Certifying the spin gap of a nine-site piece of the triangular lattice in the attractive Hubbard model

The sites, with one orbital each, lie on a triangular grid:

           1
 2   3   4
   5       6
     7   8   9

The 11 nearest-neighbour bonds are 2–3–4, 7–8–9, 1–4, 2–5, 3–5, 4–6, 5–7, 6–8 and 6–9. The Hamiltonian is H = −t Σ hᵢⱼ + U Σ nᵢ↑nᵢ↓, where hᵢⱼ = Σσ (c†ᵢσ cⱼσ + h.c.) hops along a bond. Here t = 1 and U = −2, so energies are in units of t.

For seven electrons in this finite lattice model, E(S) is the lowest energy with total spin S. Which spin lies lowest, and by how much?

Bounds are rounded outwards (lower ones down, upper ones up). Gaps and percentages come from the rounded numbers.

The one-electron levels are −2.604, −2, −1.307, −0.340, 0.498, 1 (twice), 1.647 and 2.106, so seven free electrons leave an open shell, with one in the orbital at −0.340. Site by site, the frontier orbital is (0.50, −0.35, −0.22, 0.17, 0.10, −0.22, 0.60, 0.10, −0.35) at −0.340.

S | multiplets | free electrons | E(S) ≤ (numerical eigenvector)
1/2 | 6,048 | −12.16 | −15.308
3/2 | 3,780 | −10.36 | −12.661
5/2 | 720 | −7.36 | −8.844
7/2 | 36 | −3.75 | −3.752

The trial states suggest Δ = E(3/2) − E(1/2) ≈ 2.647, but a positive lower bound on Δ needs a lower bound on E(3/2) above −15.308. We minimize ⟨H⟩ over moments for which ⟨A†B⟩ is a positive semidefinite matrix, and verify the dual solution in interval arithmetic. The sector enters as ⟨A†Z⟩ = 0 for Z = Σnᵢ − 7 and the total Sᶻ − S and S⁺, which annihilate a multiplet's top state. Moments are averaged over the symmetry (2↔9, 3↔6, 5↔8). Rung 0 draws A and B from 1, cᵢσ, nᵢ, nᵢ↑nᵢ↓, cᵢ↑cᵢ↓ and the spins Sᵢ, and each later rung adds a family, all together with adjoints, spin-rotated images and i ↔ j.

rung | added | moments | seconds | E(1/2) ≥ | E(3/2) ≥ | Δ ≥ | Δ ≤
0 | – | 282 and 282 | 0.1 | −18.162 | −14.357 | 0.951 | 5.501
1 | nᵢ↓cᵢ↑ on the 9 sites | 402 and 402 | 0.2 | −15.632 | −13.175 | 2.133 | 2.971
2 | c†ⱼ↓cᵢ↑cᵢ↓ on the 11 bonds | 910 and 910 | 1.1 | −15.514 | −12.970 | 2.338 | 2.853
3 | nᵢcⱼ↑ on the 11 bonds | 1714 and 1714 | 4.7 | −15.411 | −12.794 | 2.514 | 2.750
4 | c†ᵢσ cⱼσ′ and cᵢσ cⱼσ′ on the 11 bonds | 2412 and 2412 | 12 | −15.407 | −12.784 | 2.524 | 2.746
5 | Sᶻᵢcⱼ↑ + S⁻ᵢcⱼ↓ on the 11 bonds | 3508 and 3508 | 31 | −15.365 | −12.741 | 2.567 | 2.704

Rung 0 is the first to prove Δ > 0, and the last bracket is 5.2% as wide as the expected gap. For the other spins, rung 0 without the condition on S⁺ gives E(S) ≥ −9.357 for all S ≥ 5/2. So the ground state is a doublet, and these bounds put every other spin at least 2.567 higher. The differences of each rung's two lower bounds, 2.457, 2.544, 2.617, 2.623 and 2.624 from rung 1 on, are only estimates. At rung 3, a rotation-invariant mixture with only ⟨S²⟩ ≥ 15/4 has 878 moments and gives E(3/2) ≥ −15.744, a loss of 2.950. Keeping Sᶻ = 3/2 but dropping the condition on S⁺ gives −12.794, with no loss at these digits.

Some uncertified moments at rung 5, beside the symmetry-averaged trial states', are:

moment | S = 1/2, optimum | S = 1/2, trial | S = 3/2, optimum | S = 3/2, trial
⟨Sᶻ₁⟩ | 0.080 | 0.082 | 0.361 | 0.390
⟨Sᶻ₂⟩ | 0.057 | 0.059 | 0.148 | 0.147
⟨Sᶻ₃⟩ | 0.035 | 0.034 | 0.107 | 0.097
⟨Sᶻ₄⟩ | 0.051 | 0.048 | 0.193 | 0.206
⟨Sᶻ₅⟩ | 0.028 | 0.025 | 0.099 | 0.081
⟨Sᶻ₇⟩ | 0.128 | 0.135 | 0.237 | 0.254
⟨h₁₄⟩ | 1.305 | 1.333 | 0.766 | 0.701
⟨h₂₃⟩ | 1.140 | 1.156 | 0.969 | 0.983
⟨h₂₅⟩ | 1.083 | 1.087 | 0.978 | 1.029
⟨h₃₄⟩ | 0.867 | 0.850 | 0.824 | 0.815
⟨h₃₅⟩ | 1.006 | 1.016 | 0.940 | 1.019
⟨h₅₇⟩ | 1.066 | 1.068 | 0.848 | 0.806
electrons per orbital at −2.000 | 1.942 | 1.956 | 1.847 | 1.947
electrons per orbital at −1.307 | 1.907 | 1.930 | 1.101 | 1.007
electrons per orbital at −0.340 | 0.980 | 0.987 | 0.998 | 1.001
electrons per orbital at 0.498 | 0.081 | 0.054 | 0.855 | 0.968
electrons per orbital at 1.000 | 0.031 | 0.025 | 0.089 | 0.031

For other values of U the first rungs give these lower bounds on Δ.

U | E(1/2) ≤ | E(3/2) ≤ | difference | rung 1 | rung 2 | rung 3 | rung 4
−8 | −29.295 | −22.830 | 6.465 | 4.753 | 5.352 | 5.929 | 5.938
1 | −10.949 | −9.472 | 1.477 | 1.377 | 1.422 | 1.450 | 1.452
2 | −9.964 | −8.753 | 1.211 | 0.933 | 1.045 | 1.122 | 1.130
4 | −8.559 | −7.718 | 0.841 | 0.235 | 0.436 | 0.623 | 0.646
8 | −7.097 | −6.609 | 0.488 | −0.483 | −0.261 | 0.119 | 0.172
16 | −6.020 | −5.760 | 0.260 | −0.943 | −0.795 | −0.200 | −0.112